Magnetization steps of spins 1 on a pair of 5-rings joined by one bond

All 10 sites have spin s = 1. H = Σ J Sᵢ·Sⱼ over 11 bonds:
J = 1 on 1–2, 1–5, 1–6, 2–3, 3–4, 4–5, 6–7, 6–10, 7–8, 8–9, 9–10
Bound the lowest energy E(S) of each total spin. With M the total Sᶻ, which M are provably the ground state's in H − hM?

Bounds on E(S) are rounded outwards (lower ones down, upper ones up), and the largest ε is rounded up. Gaps, steps and percentages come from the printed numbers.

The polarized state has E(10) = 11×1 = 11. A magnon Σ uᵢS⁻ᵢ lowers this by ε if εuᵢ = Σⱼ J sⱼ(uᵢ − uⱼ). Here Σⱼ J sⱼ is 3 on {1,6} and 2 on {2,3,4,5,7,8,9,10}, which leads to ε(ε − 2)(ε² − 5ε + 1)(ε² − 5ε + 5)³ = 0. The largest ε is the top root of ε² − 5ε + 1, just under 4.7913. With each spin split into 2s spins 1/2, magnons are bosons whose hard cores and SᶻSᶻ repulsion (J > 0) only raise the energy, so E(10 − k) ≥ 11 − 4.7913k, and ε is the saturation field.

For S = 6, split H − 4M into solvable pieces, whose minima add up to a lower bound. S(A) sums the spins on the sites A, and a ⊗ b → c gives the sizes of two spins and of their sum. M′ is a piece's own M:
  S₁·S₆ − 2M′ is least at 1 ⊗ 1 → 1: −1 − 2×1 = −3
  S₂·S₃ − 2M′ is least at 1 ⊗ 1 → 1: −1 − 2×1 = −3; likewise S₄·S₅, S₇·S₈ and S₉·S₁₀
  S₃·S₄ − 2M′ is least at 1 ⊗ 1 → 1: −1 − 2×1 = −3; likewise S₈·S₉
  S₁·S(2,5) − 2M′ is least at 1 ⊗ 2 → 1: −3 − 2×1 = −5; likewise S₆·S(7,10)
The pieces' fields total 2×2 = 4 on every site. The sum is −3 − 4×3 − 2×3 − 2×5 = −31, so at M = S, E(S) ≥ −31 + 4S.

A moment bound minimizes ⟨H⟩ requiring only ⟨O†O⟩ ≥ 0 for spin polynomials O of a given degree (at degree 3, scalars and vectors on connected sites), and that S² acts as S(S+1) in the moments used. From degree 2 it also uses two facts about a sector's lowest state: ⟨[H, Sᵢ·Sⱼ×Sₖ]⟩ = 0, and ⟨[O, [H, O]]⟩ ≥ 0 for O = Σ c Sᵢ·Sⱼ. At S = 6 the sizes are 12 (<0.1 s), 197 (0.2 s) and 452 (0.4 s) moments. Certified bounds on E(S), with the pieces retuned for each S:
S | multiplets | magnons ≥ | pieces ≥ | degree 1 ≥ | degree 2 ≥ | degree 3 ≥ | trial ≤
9 | 9 | 6.208 | 6.000 | −0.937 | 6.113 | 6.208 | 6.209
8 | 45 | 1.417 | 1.000 | −4.451 | 2.022 | 2.287 | 2.363
7 | 155 | −3.374 | −3.000 | −7.560 | −1.550 | −1.205 | −0.877
6 | 405 | −8.166 | −7.000 | −10.265 | −4.664 | −4.335 | −4.026
5 | 837 | −12.957 | −11.000 | −12.567 | −7.336 | −7.008 | −6.469
4 | 1398 | −17.748 | −13.500 | −14.467 | −9.559 | −9.236 | −8.712
3 | 1890 | −22.540 | −15.400 | −15.971 | −11.317 | −11.032 | −10.540
2 | 2025 | −27.331 | −16.000 | −17.084 | −12.601 | −12.373 | −11.902
1 | 1585 | −32.122 | −16.000 | −17.818 | −13.395 | −13.252 | −13.070
0 | 603 | −36.913 | −16.000 | −18.181 | −13.764 | −13.645 | −13.628

Relative to the spectrum's width, about 11 + 13.628 = 24.628, the worst gaps to the trial energies are 95% for magnons (at S = 0), 20% for pieces (at S = 3), 29% for degree 1 (at S = 9), 3.5% for degree 2 (at S = 5) and 2.2% for degree 3 (at S = 5).

M = S is lowest wherever its trial energy − hS is below the lower bound − hS′ of every other spin S′. That proves these steps below saturation:
  M = 0 between h = 0 and −13.252 + 13.628 = 0.376
  M = 1 between h = −13.07 + 13.645 = 0.575 and −12.373 + 13.07 = 0.697
  M = 8 between h = 2.363 + 1.205 = 3.568 and 6.208 − 2.363 = 3.845
  M = 9 between h = 6.209 − 2.287 = 3.922 and 11 − 6.209 = 4.791
The widest of these, at 9/10 of the full M, spans 18% of the saturation field. The table leaves M = 2, 3, 4, 5, 6 and 7 undecided.